An acceptor in a spherical valence band in an exchange field

The Luttinger parameters are γ₁ = 1 and γ₂ = γ₃ = 0.4. With spin-3/2 matrices J, in effective atomic units, H = p² − 0.4(p·J)² − 0.05J_z − 1/r. Enclose E, the lowest level with F_z = L_z + J_z = 3/2 and even parity, in the 3D continuum.

Bounds are rounded outwards (lower ones down, upper ones up). Gaps and percentages come from the printed numbers.

The bands' inverse masses are 0.2 and 1.8. At p = 0 the states J_z = 3/2, 1/2, −1/2, −3/2 have energies −0.075, −0.025, 0.025 and 0.075, so the lowest edge is E₀ = −0.075. The kinetic energy is ½p·Gp for a 12×12 matrix G, whose symmetric choice has eigenvalues −0.6 (×4), 1.4 (×6) and 3 (×2). The momenta commute, so 0.8iε_abc J_c can be added to G_ab for free, which makes them 0.2 (×10) and 5 (×2).

The kinetic energy is at least 0.1p², and the sector's lowest Coulomb level has n = 1, so E ≥ −1/(2·0.2·1²) − 0.075 ≥ −2.575. From above, the trial function e^(−λr) with nℓ, m, spin = 1s, 0, 3/2 has ⟨H⟩ = 0.5λ² − λ − 0.075, and λ = 1 gives E ≤ −0.575.

To prove E ≥ ε, show that H − ε has no negative eigenvalue. For a share t of the kinetic energy, write H − ε = [t(p² + λ²)/2 − 1/r] + W. The bracket is diagonal in the Sturmians, which are Coulomb functions with the common exponent λ and ⟨1/r⟩ = 1. Its entries are tλn − 1, with n = radial nodes + ℓ + 1, so only the first few are negative. W is a sum of squares ‖Xψ‖². Projecting each Xψ on a few Sturmians can only lower it, and leaves a finite matrix (Bazley–Fox).

Take t = 0.19, λ = 3.9 and ε = −1.52, so that W = ½p·(G − 0.19)p + diag(0.00005, 0.05005, 0.10005, 0.15005). Drop the last term, which is positive. Let c₁ to c₁₀ be ψ's coefficients on (nℓ, m, spin) = (1s, 0, 3/2), (2s, 0, 3/2), (3s, 0, 3/2), (3d, 2, −1/2), (3d, 1, 1/2), (3d, 0, 3/2), (4s, 0, 3/2), (4d, 2, −1/2), (4d, 1, 1/2), (4d, 0, 3/2). The bracket is nonnegative on all others, and on these it gives
  −0.259c₁² + 0.482c₂² + 1.223c₃² + 1.223c₄² + 1.223c₅² + 1.223c₆² + 1.964c₇² + 1.964c₈² + 1.964c₉² + 1.964c₁₀².
Projected on n ≤ 3, the term in p·(G − t)p adds
  1.422(c₁ + (√2/3)c₂ − (√3/3)c₃ + 1.140c₄ − 1.140c₅ + (80√6/243)c₆ − (1/3)c₇ + 0.4656c₈ − 0.4656c₉ + 0.3292c₁₀)²
  + 1.580(c₂ − (√2/2)c₇ + (80/81)c₈ − (80/81)c₉ + (40√2/81)c₁₀)²
  + 0.04651(c₄ − 0.4969c₅ + 0.3514c₆ + (√6/6)c₈ − 0.2029c₉ + 0.1434c₁₀)²
  + 0.03503(c₅ − 0.2347c₆ + (√6/6)c₉ − 0.09583c₁₀)²
  + 0.02728(c₆ + (√6/6)c₁₀)²
  + 0.03876(c₈ − 0.4969c₉ + 0.3514c₁₀)²
  + 0.02919(c₉ − 0.2347c₁₀)²
  + 0.02274(c₁₀)².
The sum has the diagonal 1.16, 2.38, 1.70, 3.12, 3.12, 2.18, 2.91, 3.86, 3.86, 2.92. Eliminating c₁₀ down to c₁ gives the pivots 2.92, 3.26, 2.76, 2.25, 2.07, 2.23, 1.80, 1.32, 0.970, 0.020. With no negative pivots, E ≥ −1.52.

Now every square is projected on n ≤ N + 1 and ℓ ≤ max ℓ + 1. The upper bound is Rayleigh–Ritz's on n ≤ N, with its own λ, and both are checked in interval arithmetic.
N | max ℓ | functions | λ | t | lower | upper | gap/binding | seconds, given λ
1 | 0 | 1 | 4 | 0.18 | −1.52 | −0.57 | 0.75 | 0.2
2 | 1 | 2 | 3.5 | 0.198 | −1.443 | −0.57 | 0.69 | 0.2
3 | 2 | 6 | 3.5 | 0.198 | −1.374 | −1.289 | 0.067 | 0.2
5 | 4 | 18 | 3.5 | 0.198 | −1.3571 | −1.336 | 0.017 | 0.2
7 | 5 | 34 | 3.5 | 0.198 | −1.3523 | −1.3436 | 0.0068 | 0.2
10 | 6 | 74 | 3.5 | 0.198 | −1.3497 | −1.3466 | 0.0024 | 0.2
14 | 7 | 122 | 3.5 | 0.198 | −1.34849 | −1.34743 | 8.3e-4 | 0.3
20 | 8 | 242 | 3.5 | 0.198 | −1.34798 | −1.34760 | 3.0e-4 | 0.6
28 | 10 | 442 | 3.5 | 0.198 | −1.34779 | −1.347650 | 1.1e-4 | 1
36 | 12 | 698 | 3.5 | 0.198 | −1.347723 | −1.347657 | 5.2e-5 | 4
The binding energy obeys 1.272657 ≤ E₀ − E ≤ 1.272723, and relative gaps use its lower end. The earlier lower bounds fall short of the best upper one by 96.4% (heaviest mass) and 14% (the worked projection).

Keeping only the lowest angular momenta, at N = 20 and the same λ, with t searched afresh:
max ℓ | its weight in ψ at N = 36 (uncertified) | lower | upper
0 | 0.70751 | −1.404 | −0.57
2 | 0.29247 | −1.34799 | −1.34752
4 | 1.7e-5 | −1.34798 | −1.34760
6 | 3.3e-12 | −1.34798 | −1.34760

The best Ritz function's moments (uncertified), with the first trial's in brackets, are ⟨1/r⟩ ≈ 2.58 (1.00), ⟨r⟩ ≈ 0.646 (1.50), ⟨p²⟩ ≈ 11.2 (1.00), ⟨J_z⟩ ≈ 1.16 (1.50) and ⟨J_z²⟩ ≈ 1.79 (2.25).

Other levels, bounded the same way:
sector | level | lower | upper | level − E ≥ | ≤
F_z = 1/2, even | 1 | −1.3099 | −1.3096 | 0.0377 | 0.0382
F_z = 3/2, odd | 1 | −0.6213 | −0.6212 | 0.7263 | 0.7266
F_z = 1/2, odd | 1 | −0.5911 | −0.5910 | 0.7565 | 0.7568

The sector's lowest level of H + gJ_z is concave in g, and its slope is the mean ⟨J_z⟩. So the chords between lower bounds at ±g and E ≤ −1.347657 enclose that mean.
g | lower at g | lower at −g | mean ≥ | ≤
0.01 | −1.336139 | −1.359350 | 1.151 | 1.170
0.002 | −1.345403 | −1.350053 | 1.127 | 1.198
0.0002 | −1.347491 | −1.347954 | 0.83 | 1.49